Band minimum with Rashba spin–orbit coupling and a Zeeman term, in a rectangular lattice with plane group pg

A spin-½ particle in the infinite plane has H = p² + 0.5 p₁σy − 0.5 p₂σx + 0.05 σz + V, where p₁ and p₂ are the components of −i∇ along ∇x and across it (on the side of ∇y), and

V = 0.2 C₁ − 0.3 C₂ − 0.2 C₃
C₁ = cos x
C₂ = sin x cos y
C₃ = cos x sin 2y

The coordinates are the phases bᵢ·r of the cell's reciprocal basis, so ∇² = ∂x² + 0.5∂y², with energies in units of ħ²b₁²/2m. Reciprocal vectors G = (h, j) have integer entries, and |G|² = h² + 0.5j². Bound its least energy E₁ over all Bloch vectors. Γ is the point k = 0.

Bounds are rounded outwards (lower ones down, upper ones up), and squared distances are rounded up. Percentages come from the printed numbers.

Term by term V ≥ −(0.2×1 + 0.3×1 + 0.2×1) = −0.7, and subdividing the cell proves V ≥ v = −0.46. First bound E₀, the least energy of p² + V, whose eigenfunction is positive and so fully symmetric.

function | t = p² | mean square
f₁ = 1 | 0 | 1
f₂ = cos x | 1 | 1/2
f₃ = sin x cos y | 1.5 | 1/4
f₄ = sin 2y | 2 | 1/2
f₅ = cos x sin 2y | 3 | 1/4
f₆ = cos 2x | 4 | 1/2
f₇ = sin 2x cos y | 4.5 | 1/4
f₈ = cos 2x sin 2y | 6 | 1/4

C₁f₁ = f₂
C₂f₁ = f₃
C₃f₁ = f₅
Vf₁ = 0.2 f₂ − 0.3 f₃ − 0.2 f₅
C₁f₂ = (1/2) f₁ + (1/2) f₆
C₂f₂ = (1/2) f₇
C₃f₂ = (1/2) f₄ + (1/2) f₈
Vf₂ = 0.1 f₁ − 0.1 f₄ + 0.1 f₆ − 0.15 f₇ − 0.1 f₈

Orthogonal to f₁ and f₂, p² + V ≥ t + v ≥ 1.5 − 0.46 = 1.04. So E = −0.045 is a lower bound if the Schur complement of p² + V − E on f₁ and f₂ is nonnegative. Each other function lowers that by at most the product of its couplings over t + v − E, which leaves [[a, b], [b, c]], with
a = 0.045 − 0.0225/1.085 − 0.01/2.585 ≥ 0.0203
c = 0.5225 − 0.005/1.585 − 0.005/3.585 − 0.005625/4.085 − 0.0025/5.585 ≥ 0.5161
b = 0.1
As a > 0 and ac ≥ b², E₀ ≥ −0.045. From above, f₁ + u f₂ has energy (0.2 u + 0.5 u²)/(1 + 0.5 u²), and u = −0.2 gives E₀ ≤ −0.019. More functions give −0.03762 ≤ E₀ ≤ −0.03761.

Without V the least energy is min [p² − √(0.25 p² + 0.0025)] = −0.0725, so E₁ ≥ −0.5325. Multiplying the minimizing spinor plane wave by that eigenfunction gives E₁ ≤ E₀ − 0.0725 ≤ −0.1101. Completing squares, H = (p₁ + 0.25σy)² + (p₂ − 0.25σx)² − 0.125 + 0.05σz + V. A gauge field, even a matrix one, can't bring the kinetic energy below that of the spinor's modulus, so this diamagnetic inequality gives E₁ ≥ E₀ − 0.125 − 0.05 ≥ −0.2127. Or give a share s of p² to the spin terms and the rest to V, and add the two parts' least energies. These rows include the best of s = 0.1, 0.2, …, 0.9:

s | spin part ≥ | lattice part ≥ | E₁ ≥
0.4 | −0.1603 | −0.0609 | −0.2212
0.6 | −0.1102 | −0.0867 | −0.1969
0.8 | −0.0862 | −0.1451 | −0.2313

V's symmetries, with the spin turned to match and time reversed for each reflection, leave 1/2 of the zone, a quadrilateral with corners X = (1/2, 0), X′ = (−1/2, 0), S = (1/2, 1/2) and S′ = (−1/2, 1/2). Keep 130 spinor waves, and use H ≥ p² − 0.5 |p| − 0.51 on the rest, with |p| ≥ |G| − max |k|, in a Schur complement at energy 0.4, to get a lower matrix. Cut the domain into cells, and let μ be the lower matrix's least eigenvalue at k, which is at most the lowest band there. For any point c, μ − |k − c|² is concave in k, so its least value at the corners bounds the whole cell. With rounded entries, eight triangles give E₁ ≥ −0.1650:

corners | μ there | c | squared distance to c | least difference
(−1/4, 1/8), X′, S′ | −0.1131, −0.0706, −0.0316 | (−0.32, 0.17) | 0.0060, 0.0469, 0.0869 | −0.1191
(0, 0), X′, (0, 1/4) | −0.0958, −0.0706, −0.1148 | (−0.21, 0.14) | 0.0539, 0.0939, 0.0502 | −0.1650
(0, 1/4), (−1/4, 1/8), S′ | −0.1148, −0.1131, −0.0316 | (−0.18, 0.34) | 0.0365, 0.0281, 0.1152 | −0.1513
(0, 1/4), (0, 1/2), S′ | −0.1148, −0.1028, −0.0316 | (−0.18, 0.34) | 0.0365, 0.0452, 0.1152 | −0.1513
(0, 1/4), S, (0, 1/2) | −0.1148, −0.0316, −0.1028 | (0.18, 0.34) | 0.0365, 0.1152, 0.0452 | −0.1513
(1/4, 1/8), S, (0, 1/4) | −0.1131, −0.0316, −0.1148 | (0.18, 0.34) | 0.0281, 0.1152, 0.0365 | −0.1513
X, (0, 0), (0, 1/4) | −0.0706, −0.0958, −0.1148 | (0.21, 0.14) | 0.0939, 0.0539, 0.0502 | −0.1650
X, S, (1/4, 1/8) | −0.0706, −0.0316, −0.1131 | (0.32, 0.17) | 0.0469, 0.0869, 0.0060 | −0.1191

Ritz's value at about (0.0001, 0.321), found by the bisection below, gives E₁ ≤ −0.116631. The slack is the distance to the best upper bound, as a share of E₀ − E₁ ≈ 0.0790. Now bisect the worst cell repeatedly, each half keeping its parent's bound if that is better. Here the corner values and distances aren't rounded.

method | E₁ ≥ | slack | time
diamagnetic | −0.2127 | 122% | –
sharing, s = 0.6 | −0.1969 | 102% | –
two triangles | −0.3354 | 277% | 35 ms
eight triangles | −0.1647 | 61% | 0.2 s
30 triangles | −0.1212 | 5.8% | 0.8 s
120 triangles | −0.116701 | 0.089% | 3.4 s
500 triangles | −0.116632 | 0.0013% | 13 s

So −0.116632 ≤ E₁ ≤ −0.116631. At Γ the band is at least −0.0958, so the minimum isn't there. The spin terms gain between 1.08 and 1.09 times what they do without V. At other couplings:

spin–orbit terms times | E₀ − E₁ | without V | a near-best k
0.5 | [0.0517, 0.0518] | 0.0500 | (0, 0)
1 | [0.0790, 0.0791] | 0.0725 | (0.0001, 0.32)
1.5 | [0.1610, 0.1615] | 0.1451 | (−0.31, 0.34)